Building Bazley's bound for ¹Σ⁺, ³Σ⁺ and ³Π in LiHe₂H⁶⁺ (line with spacings R, 3R/2 and R, R = 1.25 bohr)

Two electrons move in the continuum around fixed nuclei: He(1), He(2), Li and H lie on a line in that order, with spacings R, 3R/2 and R, where R = 1.25. In atomic units Ĥ = h₁ + h₂ + 1/r₁₂, with h = −∇²/2 − 2/r_He(1) − 2/r_He(2) − 3/r_Li − 1/r_H. Energies omit the nuclear repulsion, 3/1.25 + 4/1.25 + 6/1.875 + 2/3.125 + 6/3.125 + 2/4.375 ≈ 11.817. The point group is C∞v, of whose rotations about the z axis only multiples of 45° are used to sort the states. In each of the sectors ¹Σ⁺ (totally symmetric), ³Σ⁺ and ³Π (transforming like x), the levels are E₀ ≤ E₁ ≤ …, with each multiplet counted once. Which configurations carry the lower bound on E₀?

Bounds are rounded outwards (lower ones down, upper ones up). Gaps and percentages come from the printed numbers.

The states of h below −2.07 are counted by the eigenvalues above 1 of its Birman–Schwinger kernel. Expanding that in 1540 Sturmians, with a bound on the rest, shows that eigenvalue number 16 is at most 0.964, so there are only 15: 7×σ + 3×π + δ. Gaussian orbitals |i⟩ approximate those, and 3×π + 6×σ more, marked °, allow for correlation. Bounds on their residuals prove h ≥ Σ eᵢ|i⟩⟨i| − 2.07(1 − P), where P projects on all 27. These are the main ones used below, with their radius about the centre of charge, their mean inverse distance from each kind of centre (which shows where they sit) and their e:

orbital | √⟨r²⟩ | ⟨1/r_He(1)⟩ | ⟨1/r_He(2)⟩ | ⟨1/r_Li⟩ | ⟨1/r_H⟩ | e
1σ | 1.23 | 0.32 | 0.55 | 2.98 | 0.80 | −7.016
2σ | 1.34 | 1.11 | 1.89 | 0.52 | 0.31 | −5.595
3σ | 1.85 | 1.69 | 1.05 | 0.49 | 0.31 | −4.347
4σ | 2.19 | 0.37 | 0.52 | 0.92 | 1.32 | −3.481
1π | 1.6 | 0.42 | 0.65 | 0.76 | 0.48 | −3.383
5σ | 1.8 | 0.48 | 0.80 | 0.87 | 0.47 | −3.050
2π | 2.0 | 0.58 | 0.66 | 0.60 | 0.43 | −2.881
6σ | 2.3 | 0.64 | 0.62 | 0.52 | 0.34 | −2.423
3π | 2.5 | 0.51 | 0.50 | 0.48 | 0.44 | −2.152
4π° | 1.9 | 0.47 | 0.71 | 0.90 | 0.46 | −1.839
9σ° | 2.4 | 0.29 | 0.41 | 1.45 | 1.07 | −1.599
5π° | 2.1 | 0.52 | 0.78 | 0.82 | 0.45 | −1.502
10σ° | 2.1 | 0.75 | 1.06 | 0.87 | 0.69 | −1.232
11σ° | 1.9 | 0.40 | 0.63 | 2.00 | 0.56 | −0.822

Without repulsion a configuration has its bare energy, the sum of its e. A state with an electron outside P is only known to lie above −7.016 − 2.07 = −9.086, a ceiling on every bound from these orbitals. Bazley's projection restores part of the repulsion: by Cauchy–Schwarz, 1/r₁₂ is at least the operator that is (Q r₁₂ Q)⁻¹ on a set Q of configurations and 0 elsewhere, so that replacement lowers every level. A bound is set either by an eigenvalue of the matrix inside Q or by something left outside. Q starts from the lowest configuration. Each later step adds the lowest one outside if that holds the bound down, and otherwise the one that gains most at that step. The first few give a certificate: with their bare energies D on a diagonal and a rounded matrix M ≥ Q r₁₂ Q, completing squares in D + M⁻¹ − x leaves as many negative ones as there are eigenvalues below x. That is done with the exact M⁻¹ and shown rounded, without terms under 0.0005, and rounding M and x can leave it a little below the table's row for the same configurations. The conclusions use each table's last row, and not these short certificates.

¹Σ⁺ has 13·14/2 (σ⊗σ) + 6·7/2 (π⊗π) + 1·2/2 (δ⊗δ) = 113 configurations. From above, 256 correlated Gaussians give −12.3913, which leaves 1.6407 to recover from bare (1σ)².

added to Q | its bare energy | bound set by | E₀ ≥ | recovered
(1σ)² | −7.016 − 7.016 = −14.032 | Q's matrix | −12.683 | 82.2%
1σ 5σ | −7.016 − 3.050 = −10.066 | Q's matrix | −12.654 | 84.0%
1σ 4σ | −7.016 − 3.481 = −10.497 | Q's matrix | −12.639 | 84.9%
1σ 9σ° | −7.016 − 1.599 = −8.615 | Q's matrix | −12.619 | 86.1%
1σ 11σ° | −7.016 − 0.822 = −7.838 | 1σ 2σ | −12.611 | 86.6%
1σ 2σ | −7.016 − 5.595 = −12.611 | Q's matrix | −12.604 | 87.0%
1σ 10σ° | −7.016 − 1.232 = −8.248 | Q's matrix | −12.586 | 88.1%
all 113 |  | Q's matrix | −12.509 | 92.8%

For the first three, with x = −12.641:

rows of M | rows of M⁻¹, to four decimals | diagonal of D + M⁻¹ − x
0.742  −0.188  −0.118 | 1.4034  0.1448  0.1195 | 0.0124
−0.188  1.876  −0.066 | 0.1448  0.5488  0.0364 | 3.1238
−0.118  −0.066  1.466 | 0.1195  0.0364  0.6934 | 2.8374

The quadratic form is about 3.124(v₂ + 0.046v₁ + 0.012v₃)² + 2.837(v₃ + 0.042v₁)² + 0.0008v₁². Outside Q nothing is below 1σ 2σ at −12.611, so E₀ ≥ −12.641, against the table's −12.639.

³Σ⁺ has 13·12/2 (σ⊗σ) + 6·5/2 (π⊗π) = 93 configurations. From above, 256 correlated Gaussians give −12.1344, which leaves 0.4766 to recover from bare 1σ 2σ.

added to Q | its bare energy | bound set by | E₀ ≥ | recovered
1σ 2σ | −7.016 − 5.595 = −12.611 | Q's matrix | −12.169 | 92.7%
1σ 3σ | −7.016 − 4.347 = −11.363 | Q's matrix | −12.155 | 95.7%
2σ 4σ | −5.595 − 3.481 = −9.076 | Q's matrix | −12.151 | 96.5%
1σ 6σ | −7.016 − 2.423 = −9.439 | Q's matrix | −12.149 | 96.9%
2σ 3σ | −5.595 − 4.347 = −9.942 | Q's matrix | −12.148 | 97.1%
2σ 9σ° | −5.595 − 1.599 = −7.194 | Q's matrix | −12.147 | 97.4%
1σ 11σ° | −7.016 − 0.822 = −7.838 | Q's matrix | −12.146 | 97.6%
all 93 |  | Q's matrix | −12.140 | 98.8%

For the first three, with x = −12.155:

rows of M | rows of M⁻¹, to four decimals | diagonal of D + M⁻¹ − x
2.28  −0.54  −0.25 | 0.4654  0.0947  0.0402 | 0.0094
−0.54  2.67  −0.04 | 0.0947  0.3939  0.0132 | 1.1859
−0.25  −0.04  2.99 | 0.0402  0.0132  0.3380 | 3.4170

The quadratic form is about 3.417(v₃ + 0.012v₁ + 0.004v₂)² + 1.186(v₂ + 0.080v₁)² + 0.0014v₁². Outside Q nothing is below 1σ 4σ at −10.497, so E₀ ≥ −12.155, against the table's −12.151.

³Π has 13·6 (σ⊗π) + 6·1 (π⊗δ) = 84 configurations. From above, 256 correlated Gaussians give −9.7934, which leaves 0.6056 to recover from bare 1σ 1π.

added to Q | its bare energy | bound set by | E₀ ≥ | recovered
1σ 1π | −7.016 − 3.383 = −10.399 | 1σ 2π | −9.897 | 82.9%
1σ 2π | −7.016 − 2.881 = −9.897 | Q's matrix | −9.836 | 93.0%
1σ 4π° | −7.016 − 1.839 = −8.855 | Q's matrix | −9.827 | 94.5%
1σ 3π | −7.016 − 2.152 = −9.168 | Q's matrix | −9.823 | 95.1%
4σ 1π | −3.481 − 3.383 = −6.864 | Q's matrix | −9.821 | 95.4%
1σ 5π° | −7.016 − 1.502 = −8.518 | Q's matrix | −9.819 | 95.8%
1π 5σ | −3.383 − 3.050 = −6.433 | Q's matrix | −9.818 | 95.9%
all 84 |  | Q's matrix | −9.804 | 98.2%

For the first three, with x = −9.827:

rows of M | rows of M⁻¹, to four decimals | diagonal of D + M⁻¹ − x
1.759  −0.470  −0.310 | 0.6226  0.1323  0.1063 | 0.0506
−0.470  2.294  −0.102 | 0.1323  0.4650  0.0455 | 0.3950
−0.310  −0.102  1.943 | 0.1063  0.0455  0.5340 | 1.5060

The quadratic form is about 1.506(v₃ + 0.071v₁ + 0.030v₂)² + 0.394(v₂ + 0.328v₁)² + 0.0008v₁². Outside Q nothing is below 1σ 3π at −9.168, so E₀ ≥ −9.827.

Taking out of the full Q every configuration with an orbital of one symmetry lowers the bounds by:

orbitals | ¹Σ⁺ | ³Σ⁺ | ³Π
σ | 1.523 (to bare (1σ)²) | 0.471 (to bare 1σ 2σ) | 0.595 (to bare 1σ 1π)
π | 0.026 | 0.001 | 0.595 (to bare 1σ 1π)
δ | under 0.001 | unused | 0.002

The full bounds took 19 s. In the vector that attains each (uncertified), the slack comes from the projected repulsion and from replacing h by e. Those two parts reach from the unrounded bound up to that vector's own true energy, and so need not add up to the gap to the Gaussians' upper bound. That gap is also given relative to the ionization energy (the ion's ground energy, from a separate trial function, less this level's upper bound: −7.015 + 12.391 = 5.376 for ¹Σ⁺, −7.015 + 12.134 = 5.119 for ³Σ⁺, −7.015 + 9.793 = 2.778 for ³Π).

sector | leading weights | true − projected repulsion | ⟨h₁ + h₂⟩ − bare | gap
¹Σ⁺ | (1σ)² 0.899, 1σ 2σ 0.087, 1σ 5σ 0.0050 | 1.4777 − 1.3414 = 0.1363 | 0.0077 | 0.1177 (2.2%)
³Σ⁺ | 1σ 2σ 0.991, 1σ 3σ 0.0081, 2σ 4σ 0.00020 | 0.4603 − 0.4586 = 0.0017 | 0.0041 | 0.0056 (0.11%)
³Π | 1σ 1π 0.882, 1σ 2π 0.109, 1σ 4π° 0.0043 | 0.5343 − 0.5266 = 0.0077 | 0.0076 | 0.0106 (0.38%)